Error bounds on the C4–C6 spin correlation in [OCHCHCHCHCHO]⁻

C₅H₅O₂⁻ is the planar all-trans zigzag O–CH–CH–CH–CH–CH–O, numbered 1 to 7 in that order. Its chain bonds lie in the yz plane at ±30° to +y, with the even atoms towards +z, and all its angles are 120°. Its bonds, and their symmetric copies, are O1–C2 = 1.25, C2–C3 = 1.43, C3–C4 = 1.41 and C–H = 1.09 Å. Ĥ is the Coulomb Hamiltonian of 8 π electrons (44 more are frozen) in 7 orbitals: π₁² π₂² π₃² π₄² of Hartree–Fock (RHF) in cc-pVDZ, and the 3 virtual π combinations closest to the STO-3G space. Its rounded integrals define a finite-basis problem, not the continuum one. Energies are in mEh, with totals counted from E(RHF) = −341.978 Eh. The Fock levels are π₁ −356 (21% each on O1 and O7), π₂ −343 (28% each on O1 and O7), π₃ −241 (34% on C4), π₄ −90 (35% each on C3 and C5), π₅ 338 (32% on C4), π₆ 480 (29% each on C2 and C6) and π₇ 571 (26% on C4). Percentages are uncertified weights of orbitals on atoms and, below, of vectors in excitations i → a of the RHF determinant (only the largest are listed).

ψ is the lowest of 254 ¹A₁ states (in C₂v), and A is the C4–C6 spin correlation, the scalar product of the π spins on the two atoms, averaged over its C₂v images. Operators are projected on these states. Atomic orbitals are the valence STO-3G functions, projected on the active orbitals and Löwdin-orthogonalized. Enclose ⟨A⟩ in ψ from the means E, a and standard deviations σ, Δ of Ĥ, A in trial states φ: the normalized Møller–Plesset wavefunctions through a given order. A sharp floor under the second level may be used. Bounds are rounded outwards. Widths are taken from the printed bounds; other table entries, intermediate steps and diagnostics use unrounded values.

As an exception, ratios quoted in the text come from the printed numbers. Bounds on sin θ and the margin after ± are rounded up, and the worst-case cos θ down.

On the ¹A₁ states, verified factorizations give A₋ = −0.5 ≤ A ≤ A₊ = 0.25. The determinant's Δ² = 0.152² is 19% π₂ π₃ → π₅ π₆, 15% π₂ π₃ → π₆ π₇ and 15% π₁ π₃ → π₅², and its σ² = 232² is 13% π₁ π₂ → π₅ π₆, 7.5% π₁ π₂ → π₆ π₇ and 6.5% π₃² → π₅². The second ¹A₁ level (41% π₄ → π₆), rounded down, is β = 260. A verified Cholesky factorization of Ĥ − β plus a rank-one term proves that only ψ lies below it (this step needs the whole matrix, and is not timed below).

Write ψ = φ cos θ + χ sin θ, with χ ⊥ φ. Any admixture of levels above β adds to the spread of φ's energy, so (Temple, Eckart) tan θ ≤ σ/(β − E), which for order 1 is 86.01/(260 + 48.9): at worst, sin θ = 0.2683 and cos θ = 0.9633. If B ⪰ 0 has mean b in φ, Cauchy–Schwarz gives ⟨B⟩ ≥ ⟨ψ|B|φ⟩²/b ≥ (b cos θ − Δ sin θ)²/b for a positive bracket (Weinhold). Here a = −0.0018 and Δ = 0.1656. For B = A + 0.5 the bracket is 0.4982×0.9633 − 0.1656×0.2683 = 0.4355, so ⟨A⟩ ≥ −0.5 + 0.4355²/0.4982 ≈ −0.120. For B = 0.25 − A the bracket is 0.2518×0.9633 − 0.1656×0.2683 = 0.1981, so ⟨A⟩ ≤ 0.25 − 0.1981²/0.2518 ≈ 0.095. Without Δ, the bound a ± (A₊ − A₋) sin θ = −0.0018 ± 0.202 is 1.9 times as wide.

The same steps for each trial state, with the milliseconds taken to find it, give:
φ | dimension | ms | E | σ | a | Δ | sin θ ≤ | lower | upper
RHF | 1 | <0.1 | 0.0 | 232 | −0.0077 | 0.152 | 0.666 | −0.357 | 0.219
order 1 | 49 | 0.1 | −48.9 | 86.0 | −0.0018 | 0.166 | 0.269 | −0.120 | 0.095
order 2 | 218 | 0.2 | −56.1 | 41.9 | 0.0029 | 0.170 | 0.132 | −0.050 | 0.050
order 3 | 254 | 0.2 | −57.8 | 21.8 | 0.0057 | 0.172 | 0.0686 | −0.020 | 0.030
order 4 | 254 | 0.3 | −58.2 | 11.4 | 0.0073 | 0.173 | 0.0360 | −0.006 | 0.020
order 6 | 254 | 0.4 | −58.4 | 2.98 | 0.0086 | 0.173 | 0.00935 | 0.0052 | 0.0119
order 8 | 254 | 0.5 | −58.4 | 0.696 | 0.0088 | 0.173 | 0.00219 | 0.0080 | 0.0096

The RHF value, −0.00769, is first excluded by order 4, and order 8 proves that correlation in this space raises ⟨A⟩ by 0.0156 to 0.0173. ⟨A⟩ is positive, as order 6 is the first to prove; RHF has it wrong. The width at order 8 is 9.6% of 0.0166, the distance from RHF's −0.0077 to the uncertified true 0.0089.

Diagonalization (uncertified) gives E₀ = −58.38 and ⟨A⟩ = 0.00890, and locates the slack. For some of the trial states, the table compares the bound on sin θ that an exact E₀ would allow with the true value, and then shows what the error χ is made of and how much it changes ⟨A⟩:
φ | E − E₀ | Eckart's √((E − E₀)/(β − E₀)) | true sin θ | χ | cosine of χ and (A − a)φ | linear term, sin 2θ ⟨χ, Aφ⟩ | ⟨A⟩ − a
order 1 | 9.5 | 0.18 | 0.12 | 51% doubles | 0.25 | 0.010 | 0.011
order 2 | 2.3 | 0.085 | 0.062 | 40% singles | 0.28 | 0.0059 | 0.0060
order 3 | 0.58 | 0.043 | 0.031 | 37% doubles | 0.30 | 0.0031 | 0.0032
order 4 | 0.15 | 0.022 | 0.015 | 37% doubles | 0.31 | 0.0016 | 0.0016
order 6 | 0.0084 | 0.0052 | 0.0033 | 36% doubles | 0.30 | 0.00034 | 0.00034

At order 2, the bound on sin θ is 2.1 times the truth: it allows for an error only 318 above E₀, while the root-mean-square excitation is 674.

With order 8's sin θ ≤ 0.00219, the same quantity at some other places (* averaged over equivalent places) is bounded too:
place | range | RHF | a | Δ | lower | upper
O1–C2* | [−0.75, 0.25] | −0.2193 | −0.2955 | 0.253 | −0.2967 | −0.2944
C2–C3* | [−0.75, 0.25] | −0.1107 | −0.1303 | 0.233 | −0.1314 | −0.1293
C3–C4* | [−0.5, 0.25] | −0.1596 | −0.2070 | 0.219 | −0.2080 | −0.2060
O1–C3* | [−0.75, 0.25] | −0.027 | −0.0226 | 0.171 | −0.0234 | −0.0218
O1–C4* | [−0.5, 0.25] | −0.0145 | −0.0235 | 0.179 | −0.0243 | −0.0227
O1–C5* | [−0.75, 0.25] | −0.009 | −0.0157 | 0.167 | −0.0165 | −0.0149
O1–C6* | [−0.75, 0.25] | −0.0031 | −0.0036 | 0.202 | −0.0045 | −0.0027

This proves the order O1–C2 < C3–C4 < C2–C3 < {O1–C4, O1–C3} < O1–C5 < O1–C6 < C4–C6, whereas RHF puts O1–C6 above C4–C6.

Varying C3–C4, with new orbitals, order 8 gives:
C3–C4 | β − E | σ | sin θ ≤ | range | a | Δ | lower | upper
1.20 Å | 330 | 0.531 | 0.00162 | [−0.5, 0.25] | 0.0079 | 0.171 | 0.0073 | 0.0085
1.41 Å | 318 | 0.696 | 0.00219 | [−0.5, 0.25] | 0.0088 | 0.173 | 0.0080 | 0.0096
1.60 Å | 298 | 0.953 | 0.00320 | [−0.5, 0.25] | 0.0098 | 0.175 | 0.0086 | 0.0110
1.70 Å | 283 | 1.15 | 0.00409 | [−0.5, 0.25] | 0.0101 | 0.175 | 0.0086 | 0.0116